# Ruling out fractional charges with products of consecutive integers: 8 electrons in 7 orbitals of chloramine

Chloramine (ClH₂N, SMILES NCl). Bond lengths in Å: N–Cl 1.75; N–H3, N–H4 1.02. We keep 8 electrons in 7 atom-centred combinations of RHF/6-31G orbitals, and freeze the other 18. They are 1 = sp(N→H3), 2 = s(H3), 3 = sp(N→H4), 4 = s(H4), 5 = sp(N→Cl), 6 = sp(Cl→N), 7 = sp(N). Only h_pp and the Coulomb integrals (pp|qq) are kept, with the mean field of the other repulsion integrals included in h.

H = Σ h_pq E_pq + ½ Σ (pq|rs) (E_pq E_rs − δ_qr E_ps), where E_pq = a†_p↑ a_q↑ + a†_p↓ a_q↓. It is defined by these rounded integrals, in units of 5 millihartree, with h_pq = h_qp and (pq|rs) = (qp|rs) = (rs|pq). Any others are zero.
h11 = −982, h22 = −605, h33 = −982, h44 = −605, h55 = −959, h66 = −562, h77 = −888
(11|11) = 188, (11|22) = 105, (11|33) = 148, (11|44) = 79, (11|55) = 147, (11|66) = 66, (11|77) = 130, (22|22) = 161, (22|33) = 79, (22|44) = 56, (22|55) = 80, (22|66) = 49, (22|77) = 74, (33|33) = 188, (33|44) = 105, (33|55) = 147, (33|66) = 66, (33|77) = 130, (44|44) = 161, (44|55) = 80, (44|66) = 49, (44|77) = 74, (55|55) = 165, (55|66) = 80, (55|77) = 130, (66|66) = 123, (66|77) = 63, (77|77) = 152

Proved bounds with decimals are rounded down, and the gaps between bounds come from the printed numbers. Means, estimates and other approximate numbers below are rounded one at a time, so a list of them can miss its exact total in the last digit, and one that shows as zero may just be small. The bounds and gains that are used to compare choices come from unrounded coefficients, so a proof with rounded ones can differ from them. Choices that are combined are tuned again together, so their gains do not simply add.

With no hopping, H depends only on the occupations n_p, which are 0, 1 or 2 and add up to 8:
H = Σ h_pp n_p + ½ Σ (pp|pp) n_p (n_p − 1) + Σ_{p<q} (pp|qq) n_p n_q.
Its lowest value E belongs to the best way of assigning whole electrons to the atoms' orbitals. Finding that is hard in general, and a lower bound that is to stay tight as a real molecule's bonds are pulled apart has to solve a problem of this type. The aim is to prove which assignment is best without listing them all.

## Letting the occupations be any real numbers

Eliminate n7 with the total, and complete the square in each of the others. The weights are all positive, and the constant that is left gives E ≥ −3817.29. All the squares vanish when every orbital has the same potential, as in electronegativity equalization, which happens at
n ≈ (1.42, 0.53, 1.42, 0.53, 1.12, 1.27, 1.72).

## A good assignment

Rounding these so as to keep their total gives the occupations 1111112, with the energy −3781. Now try moving one electron at a time.
From 1111112, the best moves change the energy by −6 for 2 → 1, 8 for 2 → 5, −6 for 4 → 3 and 5 for 7 → 5. Take 2 → 1.
From 2011112, the best moves change the energy by 6 for 1 → 2, 14 for 1 → 5, 22 for 7 → 2 and 16 for 7 → 5. None of them lowers it, so E ≤ −3787.

## Using that they are integers

Any sum q of occupations, with signs, is an integer, so (q − k)(q − k − 1) ≥ 0 for every integer k. Products of any two of the n_p and 2 − n_p are nonnegative too. We may subtract positive multiples of these from H, so long as its quadratic part stays positive, and complete the squares again. A product can help only if it is negative where the bound is now reached. And if the proof is to be exact, the product must be zero for the best assignment.

So in each round we use the unrounded occupations to evaluate (q − k)(q − k − 1) for every short sum q, with the k that makes it lowest, and every product of two of the n_p and 2 − n_p. Each table below has up to ten of the negative ones, picked to favour those that are short, strongly negative, and zero for our assignment. Rounding their tuned multiples can make the quadratic part negative, so we try five choices of safety margin and number of decimals, and keep the first whose bound rounds up to the highest integer.

## Round 1

With sums of up to four occupations, there are 560 products to choose from.

| product | its value there | gain, if it alone is added (computed) |
| --- | --- | --- |
| (n1 − 1)(n1 − 2) | −0.24 | 3.7 |
| (n3 − 1)(n3 − 2) | −0.24 | 3.7 |
| (n6 − 1)(n6 − 2) | −0.20 | 3.5 |
| (n7 − 1)(n7 − 2) | −0.20 | 1.8 |
| n2 (n2 − 1) | −0.25 | 11.8 |
| n4 (n4 − 1) | −0.25 | 11.8 |
| (n1 + n5 − 2)(n1 + n5 − 3) | −0.25 | 2.9 |
| (n2 + n5 − 1)(n2 + n5 − 2) | −0.23 | 1.3 |
| (n3 + n5 − 2)(n3 + n5 − 3) | −0.25 | 2.9 |
| (n5 + n6 − 2)(n5 + n6 − 3) | −0.24 | 2.3 |

Each of these is zero for 2011112.

Tuning all the multiples together, and leaving out those that add little, subtract
7(n1 − 1)(n1 − 2) + 7(n3 − 1)(n3 − 2) + 14(n6 − 1)(n6 − 2) + 9(n7 − 1)(n7 − 2) + 39 n2 (n2 − 1) + 39 n4 (n4 − 1) + 7(n5 + n6 − 2)(n5 + n6 − 3)
Completing the squares exactly then gives E ≥ −3790.38.

## Round 2

With the best multiples the quadratic part becomes flat in some directions, so the bound is now reached on a whole line or plane, and what matters is a product's mean over a distribution there. The distribution that the products so far can't rule out has means and variances of about
(1.32, 0.68, 1.32, 0.68, 1.00, 1.00, 2.00) and (0.22, 0.22, 0.22, 0.22, 0.00, 0.00, 0.00).

| product | its mean there | gain, if it alone is added (computed) |
| --- | --- | --- |
| (n1 + n3 − 2)(n1 + n3 − 3) | −0.23 | 1.4 |
| (n1 − n4)(n1 − n4 − 1) | −0.23 | 1.4 |
| (n2 + n4 − 1)(n2 + n4 − 2) | −0.23 | 2.0 |
| (n2 − n3 + 1)(n2 − n3) | −0.23 | 1.4 |
| (n1 + n3 + n5 − 3)(n1 + n3 + n5 − 4) | −0.23 | 1.8 |
| (n1 + n3 + n6 − 3)(n1 + n3 + n6 − 4) | −0.23 | 0.8 |
| (n1 + n3 + n7 − 4)(n1 + n3 + n7 − 5) | −0.23 | 1.0 |
| (n2 + n4 + n5 − 2)(n2 + n4 + n5 − 3) | −0.23 | 0.7 |
| (n2 + n4 + n6 − 2)(n2 + n4 + n6 − 3) | −0.23 | 3.1 |
| (n2 + n4 + n7 − 3)(n2 + n4 + n7 − 4) | −0.23 | 1.2 |

Each of these is zero for 2011112.

Tuning all the multiples together, and leaving out those that add little, subtract in all
7(n1 − 1)(n1 − 2) + 7(n3 − 1)(n3 − 2) + 16(n6 − 1)(n6 − 2) + 4(n7 − 1)(n7 − 2) + 39 n2 (n2 − 1) + 39 n4 (n4 − 1) + 8(n5 + n6 − 2)(n5 + n6 − 3) + 16(n2 + n4 + n6 − 2)(n2 + n4 + n6 − 3)
Completing the squares exactly then gives E ≥ −3787.33.

## Result

Every assignment has an integer energy, so the bound can be rounded up. That proves that E = −3787 exactly for this Hamiltonian, and that no assignment is better than 2011112. Letting the occupations be any real numbers made the first bound too low by about 151 millihartree.

# The same method for the π electrons of thymine with its C5–O6 bond stretched to 1.75 Å

Thymine (C₅H₆N₂O₂, SMILES Cc1c[nH]c(=O)[nH]c1=O, with its heavy atoms numbered from the left), with its C5–O6 bond stretched from 1.21 to 1.75 Å. Bond lengths in Å: C2–C3 1.34; N4–C5 1.38; C5–N7 1.37; C8–O9 1.21. We keep 10 electrons in 8 atom-centred combinations of RHF/6-31G orbitals, and freeze the other 56. They are 1 = p(C2), 2 = p(C3), 3 = p(N4), 4 = p(C5), 5 = p(O6), 6 = p(N7), 7 = p(C8), 8 = p(O9). Only h_pp and the Coulomb integrals (pp|qq) are kept, with the mean field of the other repulsion integrals included in h.

H = Σ h_pq E_pq + ½ Σ (pq|rs) (E_pq E_rs − δ_qr E_ps), where E_pq = a†_p↑ a_q↑ + a†_p↓ a_q↓. It is defined by these rounded integrals, in units of 10 millihartree, with h_pq = h_qp and (pq|rs) = (qp|rs) = (rs|pq). Any others are zero.
h11 = −232, h22 = −236, h33 = −276, h44 = −261, h55 = −240, h66 = −287, h77 = −263, h88 = −242
(11|11) = 64, (11|22) = 33, (11|33) = 21, (11|44) = 18, (11|55) = 11, (11|66) = 21, (11|77) = 32, (11|88) = 21, (22|22) = 62, (22|33) = 33, (22|44) = 20, (22|55) = 13, (22|66) = 19, (22|77) = 21, (22|88) = 15, (33|33) = 72, (33|44) = 33, (33|55) = 19, (33|66) = 22, (33|77) = 18, (33|88) = 13, (44|44) = 64, (44|55) = 28, (44|66) = 33, (44|77) = 20, (44|88) = 15, (55|55) = 77, (55|66) = 19, (55|77) = 13, (55|88) = 10, (66|66) = 72, (66|77) = 33, (66|88) = 22, (77|77) = 66, (77|88) = 37, (88|88) = 81

With no hopping, H depends only on the occupations n_p, which are 0, 1 or 2 and add up to 10:
H = Σ h_pp n_p + ½ Σ (pp|pp) n_p (n_p − 1) + Σ_{p<q} (pp|qq) n_p n_q.
Its lowest value E belongs to the best way of assigning whole electrons to the atoms' orbitals.

## Letting the occupations be any real numbers

Eliminate n8 with the total, and complete the square in each of the others. The weights are all positive, and the constant that is left gives E ≥ −1523.67. All the squares vanish when every orbital has the same potential, as in electronegativity equalization, which happens at
n ≈ (0.92, 0.97, 1.66, 0.74, 1.74, 1.63, 0.89, 1.44).

## A good assignment

Rounding these so as to keep their total gives the occupations 11212111, with the energy −1500. Now try moving one electron at a time.
From 11212111, the best moves change the energy by −1 for 3 → 6, 8 for 3 → 8, −5 for 4 → 6 and 7 for 5 → 6. Take 4 → 6.
From 11202211, the best moves change the energy by 4 for 3 → 4, 12 for 5 → 4, 5 for 6 → 4 and 10 for 7 → 8. None of them lowers it, so E ≤ −1505.

## Round 1

With sums of up to four occupations, there are 968 products to choose from.

| product | its value there | gain, if it alone is added (computed) |
| --- | --- | --- |
| (n3 − 1)(n3 − 2) | −0.22 | 2.6 |
| (n5 − 1)(n5 − 2) | −0.19 | 2.4 |
| (n6 − 1)(n6 − 2) | −0.23 | 3.2 |
| (n8 − 1)(n8 − 2) | −0.25 | 6.2 |
| n4 (n4 − 1) | −0.19 | 1.2 |
| (n1 + n3 − 2)(n1 + n3 − 3) | −0.24 | 1.9 |
| (n1 + n6 − 2)(n1 + n6 − 3) | −0.25 | 2.3 |
| (n3 + n7 − 2)(n3 + n7 − 3) | −0.25 | 2.0 |
| (n4 + n5 − 2)(n4 + n5 − 3) | −0.25 | 4.1 |
| (n6 + n7 − 2)(n6 + n7 − 3) | −0.25 | 3.4 |

Each of these is zero for 11202211.

Tuning all the multiples together, and leaving out those that add little, subtract
12.6(n3 − 1)(n3 − 2) + 17.4(n5 − 1)(n5 − 2) + 13.6(n6 − 1)(n6 − 2) + 25.6(n8 − 1)(n8 − 2) + 10.2 n4 (n4 − 1) + 4.7(n4 + n5 − 2)(n4 + n5 − 3)
Completing the squares exactly then gives E ≥ −1506.94.

## Round 2

With the best multiples the quadratic part becomes flat in some directions, so the bound is now reached on a whole line or plane, and what matters is a product's mean over a distribution there. The distribution that the products so far can't rule out has means and variances of about
(0.93, 0.86, 1.91, 0.40, 2.00, 1.89, 1.01, 1.00) and (0.00, 0.01, 0.08, 0.24, 0.00, 0.10, 0.01, 0.00).

| product | its mean there | gain, if it alone is added (computed) |
| --- | --- | --- |
| n1 (n1 − 1) | −0.07 | 0.1 |
| n2 (n2 − 1) | −0.11 | 0.3 |
| (n1 + n2 − 1)(n1 + n2 − 2) | −0.16 | 0.7 |
| (n2 + n3 − 2)(n2 + n3 − 3) | −0.13 | 0.5 |
| (n2 + n6 − 2)(n2 + n6 − 3) | −0.13 | 0.5 |
| (n3 + n4 − 2)(n3 + n4 − 3) | −0.17 | 0.9 |
| (n4 + n6 − 2)(n4 + n6 − 3) | −0.18 | 0.9 |
| (n2 − n3 − n4 + 2)(n2 − n3 − n4 + 1) | −0.23 | 0.7 |
| (n2 − n4 − n6 + 2)(n2 − n4 − n6 + 1) | −0.23 | 1.0 |
| (n4 + n6 + n8 − 3)(n4 + n6 + n8 − 4) | −0.19 | 0.7 |

Each of these is zero for 11202211.

Tuning all the multiples together, and leaving out those that add little, subtract in all
10.9(n3 − 1)(n3 − 2) + 13.3(n5 − 1)(n5 − 2) + 9.4(n6 − 1)(n6 − 2) + 26.5(n8 − 1)(n8 − 2) + 9.5 n4 (n4 − 1) + 3.4(n4 + n5 − 2)(n4 + n5 − 3) + 4 n1 (n1 − 1) + 6(n2 + n3 − 2)(n2 + n3 − 3) + 6.5(n3 + n4 − 2)(n3 + n4 − 3)
Completing the squares exactly then gives E ≥ −1505.77.

## Result

Every assignment has an integer energy, so the bound can be rounded up. That proves that E = −1505 exactly for this Hamiltonian, and that no assignment is better than 11202211. Letting the occupations be any real numbers made the first bound too low by about 187 millihartree.